The occupation of π₇ in 4-nitrophenolate from density matrices under an energy cap

4-Nitrophenolate, C₆H₄NO₃⁻, has the SMILES [O-]c1ccc([N+](=O)[O-])cc1, whose order numbers its heavy atoms. It is held planar, with these (y, z) in Å: O1 (0, −3.22), C2 (0, −1.97), C3 (1.23, −1.18), C4 (1.22, 0.19), C5 (0, 0.91), N6 (0, 2.32), O7 (1.09, 2.93), O8 (−1.10, 2.93), C9 (−1.22, 0.19), C10 (−1.23, −1.18). Hydrogens lie on the outer bisectors, with C–H = 1.09 Å. Ĥ is the Coulomb Hamiltonian of 8 of its 12 valence π electrons (64 electrons in all are frozen) in 8 orbitals: π₃² π₄² π₅² π₆² of Hartree–Fock (RHF) in 6-31G, and the 4 virtual π combinations closest to the STO-3G space. Its rounded integrals define a finite-basis problem, not the continuum one. Energies are in mEh, with totals counted from E(RHF) = −508.258 Eh. The Fock levels are π₃ −308 (32% on O1), π₄ −291 (51% on O8), π₅ −222 (25% each on C10 and C3), π₆ −130 (27% on C5), π₇ 246 (34% on N6), π₈ 381, π₉ 414 (31% on C2) and π₁₀ 594 (21% on C2). Percentages are uncertified weights of orbitals on atoms and, below, of vectors in excitations i → a of the RHF determinant (only the largest are listed).

ψ is the lowest of 1764 ¹A′ states (in Cs), and A is the occupation of π₇, the number of electrons in that orbital. Operators are projected on these states. Enclose ⟨A⟩ in ψ by semidefinite programs over the 1108 elements of the one- and two-electron density matrices, given the electron number N, the spin S and an upper bound U on the energy. Bounds are rounded outwards. Widths are taken from the printed bounds; other table entries, intermediate steps and diagnostics use unrounded values.

The one-electron matrix of A has the rounded eigenvalues 0 (×7), 1. Filling the unrounded ones from either end with 4 pairs gives A₋ = 0 ≤ A ≤ A₊ = 2. Every state has ⟨O†O⟩ ≥ 0 for O ~ aa (D), a†a† (Q) and a†a (G), and ⟨O†O + OO†⟩ ≥ 0 for aaa (T1). For O ~ a†a that keep its spin and spatial symmetry, the eigenstate ψ also obeys 28 Brillouin equations ⟨[Ĥ, O]⟩ = 0 (B) and, being the lowest, stability, ⟨[O†, [Ĥ, O]]⟩ ≥ 0 (St). So ⟨A⟩ lies between the extremes of A over all density matrices that pass these tests and have ⟨Ĥ⟩ ≤ U; no gap is needed. With U = −68.32, from full CI, verified dual solutions give these intervals, whose widths are in units of 0.0779, the distance from RHF's 0 to the uncertified true 0.0779:
conditions | largest block | seconds | energy ≥ | ⟨A⟩ | width
D and occupations ≤ 2 | 36 | 1.1 | −2055 | [A₋, A₊] | 26
DQ | 36 | 1.9 | −632 | [A₋, 1.87] | 24
DQG | 64 | 3.4 | −88 | [0.00, 0.33] | 4.2
DQG + B | 64 | 3.5 | −88 | [0.01, 0.33] | 4.1
DQG + T1 | 168 | 10 | −73.6 | [0.03, 0.18] | 1.9
DQG + T1 + B | 168 | 10 | −73.6 | [0.03, 0.18] | 1.9

B removes 3.0% of the DQG width. It cannot raise the energy bound, since the relaxed set is closed under orbital rotations. T1 takes the distance from that bound to U from 19.68 to 5.28, for which a square-root law predicts a width of 0.33×√(5.28/19.68) ≈ 0.17; it is 0.15. Keeping occupations between 0 and 2, DQG + B gives [0.00, 0.51] without D, [0.00, 0.64] without Q and [A₋, 1.86] without G.

On states of this N and S, with the squares O†O sorted by O's spin, the DQG certificates read, with rounded multipliers, A − 0.00 ⪰ 0.000983(U − Ĥ) + squares, whose mean in ψ includes 30% from triplet G, 29% from singlet D and 29% from singlet G; and 0.33 − A ⪰ 0.00827(U − Ĥ) + squares, whose mean in ψ includes 38% from singlet G, 23% from singlet Q and 22% from singlet D. DQG's extreme one-electron density matrices (uncertified) differ most in:
element | of A | at the minimum | in ψ | at the maximum
π₇ | 1 | 0.010 | 0.078 | 0.327
π₆ | 0 | 1.958 | 1.955 | 1.791
π₄ | 0 | 1.991 | 1.942 | 1.850
π₃–π₇ | 0 | 0.010 | 0.070 | 0.151
The minimum has |⟨[Ĥ, O]⟩| = 21 for the rotation of π₃ into π₇, and a violated doublet T1 condition, led by a(π₃) a(π₅) a(π₁₀). The maximum has |⟨[Ĥ, O]⟩| = 36 for the rotation of π₃ into π₇, and a violated doublet T1 condition, led by a(π₅) a(π₅) a(π₈).

Looser caps give these intervals, beside the extremes over genuine states under the same cap:
cap U | all ¹A′ states (uncertified) | DQG | DQG + B | DQG + B + St
none | – | [A₋, A₊] | [A₋, A₊] | [A₋, 1.91]
0 (RHF) | [0.00, 0.54] | [A₋, 0.79] | [A₋, 0.78] | [A₋, 0.78]
−63.8 (CISD) | [0.03, 0.15] | [0.00, 0.37] | [0.00, 0.37] | [0.00, 0.37]
−68.32 (full CI) | [0.0753, 0.0805] | [0.00, 0.33] | [0.01, 0.33] | [0.01, 0.33]